A particle in an octomino

· A · · ·
· B C D E
· F · · ·
G H · · ·

A to H are unit squares. Bound the lowest eigenvalue λ of the continuum −∇² in the lettered region, with ψ = 0 on its walls. Is the five-point finite-difference eigenvalue a bound here?

Bounds are rounded outwards (lower ones down, upper ones up). Gaps and percentages come from the printed bounds.

Enlarging the region lowers λ, so the enclosing 5×4 box gives λ ≥ π²(1/25 + 1/16) ≥ 1.011. Rounding it into a disc of the same area 8 also lowers it (Faber–Krahn), so λ ≥ 2.4048²π/8 ≥ 2.271. Along a wall-to-wall chord of length ℓ, the kinetic energy is at least π²/ℓ² per unit probability. Summed over the axis-parallel chords through a point, 1/ℓ² is 1/16 + 1/16 = 1/8 in B; 1/16 + 1/4 = 5/16 in H; 1/16 + 1 = 17/16 in A, C, D, E and F; 1/4 + 1 = 5/4 in G. So λ ≥ π²/8 ≥ 1.233.

The inscribed 1×4 rectangle ABFH gives λ ≤ 17π²/16 ≤ 10.49. A better trial state mixes the normalized ground states of three rectangles, each extended by zero: u₁ on ABFH (1×4, level 10.49), u₂ on BCDE (4×1, level 10.49) and u₃ on GH (2×1, level 12.34). Where they overlap, (∫uᵢuⱼ, ∫∇uᵢ·∇uⱼ) is (0.139, 0.172) for u₁u₂; (0.144, 0.445) for u₁u₃. These are rounded to the safe side, and ψ = 10u₁ + 9u₂ + 3u₃ has ∫ψ² ≥ 223.66 and ∫|∇ψ|² ≤ 2067.41, so λ ≤ 9.244.

Hersch's method gives each shared edge its own number p, and adds p∫ψ² over that edge to the energy on one side and −p∫ψ² on the other, which changes nothing in total. Each square then separates into intervals with these Robin coefficients at their ends (∞ at walls), and λ is at least the lowest square's level. The table gives each interval's two coefficients and its ground state, with rounded constants and coordinates measured within the square, and adds up the exact levels, each rounded down.

square | x ends: ground state | y ends: ground state | level ≥
A | (∞, ∞): sin(πx) | (−1.7, ∞): sinh(1.55(1−y)) | 9.86 − 2.42 = 7.44
B | (∞, 1.6): sin(2.20x) | (1.4, 1.7): cos(1.56y − 0.73) | 4.83 + 2.43 = 7.26
C | (−1.6, 1.6): exp(−1.6x) | (∞, ∞): sin(πy) | −2.56 + 9.86 = 7.30
D | (−1.6, 1.7): sinh(1.60(1−x) + 1.7) | (∞, ∞): sin(πy) | −2.55 + 9.86 = 7.31
E | (−1.7, ∞): sinh(1.55(1−x)) | (∞, ∞): sin(πy) | −2.42 + 9.86 = 7.44
F | (∞, ∞): sin(πx) | (0, −1.4): cosh(1.54y) | 9.86 − 2.36 = 7.50
G | (∞, −1.7): sinh(1.55x) | (∞, ∞): sin(πy) | −2.42 + 9.86 = 7.44
H | (1.7, ∞): sin(2.22(1−x)) | (∞, 0): sin(πy/2) | 4.94 + 2.46 = 7.40

Hence λ ≥ 7.26, set by B. Subdividing tightens this. Each row below uses the optimal p on its grid for the lower bound, and Rayleigh–Ritz with piecewise biquadratic functions for the upper one. Graded parts grow as 1:3:5:… from both ends.

parts per side | numbers p | functions | lower | upper | gap/upper | time
1 | 7 | 15 | 7.33 | 8.22 | 11% | 8 ms
2 equal | 46 | 93 | 7.44 | 8.09 | 8.0% | 20 ms
4 equal | 220 | 441 | 7.69 | 8.01 | 4.0% | 30 ms
8 equal | 952 | 1905 | 7.83 | 7.99 | 2.0% | 0.1 s
8 graded | 952 | 1905 | 7.904 | 7.970 | 0.83% | 0.1 s
16 graded | 3952 | 7905 | 7.948 | 7.968 | 0.25% | 0.5 s

The certificate's 7.26 closes 88% of the gap between Faber–Krahn's 2.271 and the upper bound 7.968.

On a box, the five-point Laplacian always underestimates λ. On this region it gives, in floating point:

spacing | inner points | eigenvalue | verdict
1/2 | 15 | 7.646 | too low
1/3 | 46 | 8.011 | too high
1/4 | 93 | 8.075 | too high
1/6 | 235 | 8.077 | too high
1/8 | 441 | 8.058 | too high
1/12 | 1045 | 8.031 | too high
1/16 | 1905 | 8.014 | too high
1/24 | 4393 | 7.997 | too high

It errs on both sides, so it is no bound of either kind.